Rydberg blockade on a 7×4 array, at detuning Δ = 2

28 atoms sit on a square grid of spacing 1:
  1  2  3  4
  5  6  7  8
  9 10 11 12
 13 14 15 16
 17 18 19 20
 21 22 23 24
 25 26 27 28
A radius of 1.2 blockades 45 pairs. No such pair may be doubly excited. In units of half the Rabi frequency, H = −Σ σˣᵢ − Δk on the allowed configurations, where k counts excited atoms and Δ = 2. Bound the lowest energy E₀.

Bounds, including those on Hψ/ψ, ⟨k⟩ and the cliques' levels, are rounded outwards (lower ones down, upper ones up). Widths come from the printed bounds.

Keeping the blockade only inside the cliques {1,5}, {2,6}, {3,4}, {7,8}, {9,13}, {10,14}, {11,12}, {15,19}, {16,20}, {17,21}, {18,22}, {23,27}, {24,28}, {25,26} enlarges the space, which can only lower the energy. Each clique is then a superatom whose drive grows as √size, with lowest level −(2 + √(4 + 4×2))/2 > −2.733, so E₀ ≥ −14×2.733 = −38.262.

Off-diagonal elements are ≤ 0, so E₀ ≥ min Hψ/ψ for any ψ > 0 (Barta). The N(k) configurations with k excitations leave at most F(k) atoms free to be excited. Take ψ = 1.36ᵏ. Then Hψ/ψ (last column) is lowest for an excited set that leaves the most free:
k | N | F | −k/1.36 − 2k − 1.36F ≥
0 | 1 | 28 | −38.08
1 | 28 | 25 | −36.74
2 | 333 | 22 | −35.4
3 | 2212 | 20 | −35.41
4 | 9091 | 18 | −35.43
5 | 24,238 | 16 | −35.44
6 | 42,864 | 14 | −35.46
7 | 50,726 | 12 | −35.47
8 | 40,235 | 10 | −35.49
9 | 21,356 | 8 | −35.5
10 | 7578 | 6 | −35.52
11 | 1808 | 4 | −35.53
12 | 294 | 3 | −36.91
13 | 32 | 1 | −36.92
14 | 2 | 0 | −38.3
So this ψ gives E₀ ≥ −38.30. From above, ψ = 3.5ᵏ weights the rows by N×12.25ᵏ, mostly k = 10 (4.2%), k = 11 (12.3%), k = 12 (24.5%), k = 13 (32.7%) and k = 14 (25.1%). The unrounded weights give ⟨k⟩ ≥ 12.5849, so E₀ ≤ −(2 + 2/3.5)⟨k⟩ ≤ −32.36.

Now let ψ be any function of k. Barta gives E₀ ≥ −35.95 if every ratio r(k) = ψ(k+1)/ψ(k) has F(k)r(k) ≤ 35.95 − 2k − k/r(k−1). Rounding each down:
  r(0) = 35.95/28 → 1.2839
  r(1) = (35.95 − 2 − 1/1.2839)/25 → 1.3268
  r(2) = (35.95 − 4 − 2/1.3268)/22 → 1.3837
  r(3) = (35.95 − 6 − 3/1.3837)/20 → 1.389
  r(4) = (35.95 − 8 − 4/1.389)/18 → 1.3927
  r(5) = (35.95 − 10 − 5/1.3927)/16 → 1.3974
  r(6) = (35.95 − 12 − 6/1.3974)/14 → 1.404
  r(7) = (35.95 − 14 − 7/1.404)/12 → 1.4136
  r(8) = (35.95 − 16 − 8/1.4136)/10 → 1.429
  r(9) = (35.95 − 18 − 9/1.429)/8 → 1.4564
  r(10) = (35.95 − 20 − 10/1.4564)/6 → 1.5139
  r(11) = (35.95 − 22 − 11/1.5139)/4 → 1.6709
  r(12) = (35.95 − 24 − 12/1.6709)/3 → 1.5894
  r(13) = (35.95 − 26 − 13/1.5894)/1 → 1.7708
and finally 35.95 − 28 − 14/1.7708 ≈ 0.044 ≥ 0. This is a tridiagonal eigenproblem with squared off-diagonals (k+1)F(k) = 28, 50, 66, 80, 90, 96, 98, 96, 90, 80, 66, 48, 39, 14. Rayleigh's upper bound replaces F(k) by its mean (k+1)N(k+1)/N(k), giving 28, 2²×333/28 ≈ 47.6, 3²×2212/333 ≈ 59.8, 4²×9091/2212 ≈ 65.8, 5²×24238/9091 ≈ 66.7, 6²×42864/24238 ≈ 63.7, 7²×50726/42864 ≈ 58.0, 8²×40235/50726 ≈ 50.8, 9²×21356/40235 ≈ 43.0, 10²×7578/21356 ≈ 35.5, 11²×1808/7578 ≈ 28.9, 12²×294/1808 ≈ 23.4, 13²×32/294 ≈ 18.4, 14²×2/32 ≈ 12.3.

Barta's and Rayleigh's bounds, each optimized separately, with parameters counted after symmetry and widths relative to the 5.8203 that driving provably gains below −28:
  ψ(k), from the two tridiagonal eigenvalues (14 parameters): [−35.9485, −32.3776], 61%
  a factor per excited atom (8 parameters, 0.8 s): [−38.2488, −32.5715], 97.5%
  × a function of k (21 parameters, 3 s): [−35.9292, −32.5796], 58%
  × a factor per free atom (29 parameters, 5 s): [−34.0680, −33.5931], 8.2%
  × pair factors at distance 2 in the blockade graph (47 parameters, 7 s): [−33.9577, −33.6409], 5.4%
  eigenvector (all 200,798 configurations, 2 s): [−33.8204, −33.8203]

Elsewhere ψ(k) gives [−6.06, −5.78] at Δ = −4, [−18.39, −14.94] at Δ = 0 and [−280.71, −280.60] at Δ = 20. For large Δ the ends approach −14Δ − 14/Δ and −14Δ − 12.3/Δ.